Bounds on the magnetization curve of the spin-1/2 Heisenberg antiferromagnet on the pendant-spin CdSO₄ net, J = (1, 1, 1)

Spins 1/2 sit on the infinite CdSO₄ net with one extra site hanging from every site. Its 3D cell has four sites (A1, A2, B1, B2), and A1(1,0,0) is A1 shifted by (1,0,0) cells. Each cell's six bonds form three symmetry classes:
class 1, J₁ = 1: A1–A1(1,0,0), A2–A2(0,1,0) (making chains)
class 2, J₂ = 1: A1–A2, A1–A2(0,0,1) (making chains)
class 3, J₃ = 1: A1–B2, A2–B1 (to the pendant sites, making dimers)
H = Σ J Sᵢ·Sⱼ − h Σ Sᶻᵢ counts each bond once, with ħ = 1. Bound the ground-state energy per site e at every h ≥ 0, and the field h* at which all spins become polarized.

Decimal bounds and ranges are rounded outwards (lower ends down, upper ends up). Gaps come from the rounded bounds.

Let c₁, c₂, c₃ be the mean of ⟨S·S⟩ over each class, and m that of ⟨Sᶻ⟩, which by site letter is m = (1/2)m(A) + (1/2)m(B). Then e = (1/2)c₁ + (1/2)c₂ + (1/2)c₃ − hm. A piece with total spin T has Tᶻ ≤ T, so any rising line under its levels, plotted against T, is an operator inequality in Tᶻ. Averaged over the piece's symmetry copies, it holds for these means in any state. S₁, S₂, … are a piece's spins as listed, and a sum of spins shares its letter with its quantum number.

The bond A1–A1(1,0,0) has levels −3/4, 1/4 at T = 0, 1, so c₁ ≥ max[−3/4, 2m(A) − 3/4].
The bond A1–A2 likewise gives c₂ ≥ max[−3/4, 2m(A) − 3/4].
The bond A1–B2 likewise gives c₃ ≥ max[−3/4, m(A) + m(B) − 3/4].
(a) On the five-arm star {A1, A2, B2, A1(1,0,0), A1(−1,0,0), A2(0,0,1)}, K = S₂+…+S₆ and T = S₁+K give S₁·K = (1/2)T(T+1) − (1/2)K(K+1) − 3/8. Its lowest level for each T is −3/4, −5/4, −7/4, 5/4 at T = 0, 1, 2, 3, and Tᶻ averages to 5m(A) + m(B). So
  2c₁ + 2c₂ + c₃ ≥ max[−7/4, 15m(A) + 3m(B) − 31/4].
(b) On the four-arm star {A1, A2, A1(1,0,0), A1(−1,0,0), A2(0,0,1)}, K = S₂+S₃+S₄+S₅ and T = S₁+K give S₁·K = (1/2)T(T+1) − (1/2)K(K+1) − 3/8. Its lowest level for each T is −1, −3/2, 1 at T = 1/2, 3/2, 5/2, and Tᶻ averages to 5m(A). So
  2c₁ + 2c₂ ≥ max[−3/2, (25/2)m(A) − 21/4].

Minimizing e under these, with c₁ ≤ 1/4, c₂ ≤ 1/4, c₃ ≤ 1/4, |m(A)| ≤ 1/2 and |m(B)| ≤ 1/2, gives a broken line:
h | optimal c₁, c₂, c₃ | optimal m(A), m(B) | e ≥
0 to 1/2 | 1/4, −3/4, −3/4 | 0, 0 | −5/8
1/2 to 1 | −3/8, −3/8, −1/4 | 3/16, 5/16 | −1/2 − (1/4)h
1 to 5 | −3/8, −3/8, −1/16 | 3/16, 1/2 | −13/32 − (11/32)h
above 5 | 1/4, 1/4, 1/4 | 1/2, 1/2 | 3/8 − (1/2)h
As e is concave in h, and its slope is at least −1/2, only the corners need proof, each by a positive combination of the inequalities:
  h = 0: e = (1/4)c₃ + (1/4)(2c₁ + 2c₂ + c₃) ≥ −3/16 − 7/16 = −5/8
  h = 1/2: e = (1/4)(c₃ − m(A) − m(B)) + (1/4)(2c₁ + 2c₂ + c₃) ≥ −3/16 − 7/16 = −5/8
  h = 1: e = (1/2)(c₃ − m(A) − m(B)) + (1/2)(c₁ + c₂) ≥ −3/8 − 3/8 = −3/4
  h = 5: e = 2(−m(B)) + (1/2)(c₁ − 2m(A)) + (1/2)(c₂ − 2m(A)) + (1/2)(c₃ − m(A) − m(B)) ≥ −1 − 3/8 − 3/8 − 3/8 = −17/8

Trial states give upper bounds. In the cone state the spins have azimuth 0° at A1, 180° at A2, 0° at B1, 180° at B2, advancing by 180°, 180° and 0° per cell along the axes, and one polar angle θ. So e ≤ −(3/8) sin²θ + (3/8) cos²θ − (1/2)h cos θ, which is least at cos θ = (1/3)h, up to 1.
State 1 has each class-3 bond at its lowest level with T = Tᶻ = 0: c₁ = 0, c₂ = 0, c₃ = −3/4 and m = 0, so e ≤ −3/8.
State 2 has all spins up: c₁ = 1/4, c₂ = 1/4, c₃ = 1/4 and m = 1/2, so e ≤ 3/8 − (1/2)h.

The pieces are added one at a time below. Gaps are relative to 0.375, the size of the trial energy at h = 0. The last column is what the inequalities allow once e is at most the trial energy, before that is rounded.
h | e ≥ from bonds | with (a) | with (b) | e ≤ | gap | m over its saturated value
0 | −1.125 | −0.625 | −0.625 | −0.375 (state 1) | 67% | ≤ 0.70
1 | −1.125 | −0.792 | −0.750 | −0.458 (cone) | 78% | ≤ 0.84
2 | −1.375 | −1.125 | −1.094 | −0.708 (cone) | 103% | 0.11 to 0.95
3 | −1.625 | −1.459 | −1.438 | −1.125 (state 2) | 83% | 0.40 to 1.00
4 | −1.875 | −1.792 | −1.782 | −1.625 (state 2) | 42% | 0.58 to 1.00

Above h = 5 the lower bound equals the polarized state's energy, so h* ≤ 5. The cone is lower than that state up to h = 3. Small tilts εu, with u = 8, −8, 1, −1 on A1, A2, B1, B2 and reversed with each step along the first or second axis, do better. As Σ(uᵢ − uⱼ)² is 512, 512 and 162 by class, they change a cell's energy by ε²/2 times hΣSᵢuᵢ² − ΣJSᵢSⱼ(uᵢ − uⱼ)² = 65h − 593/2, which is negative for h < 593/130. So 4.561 ≤ h* ≤ 5.000.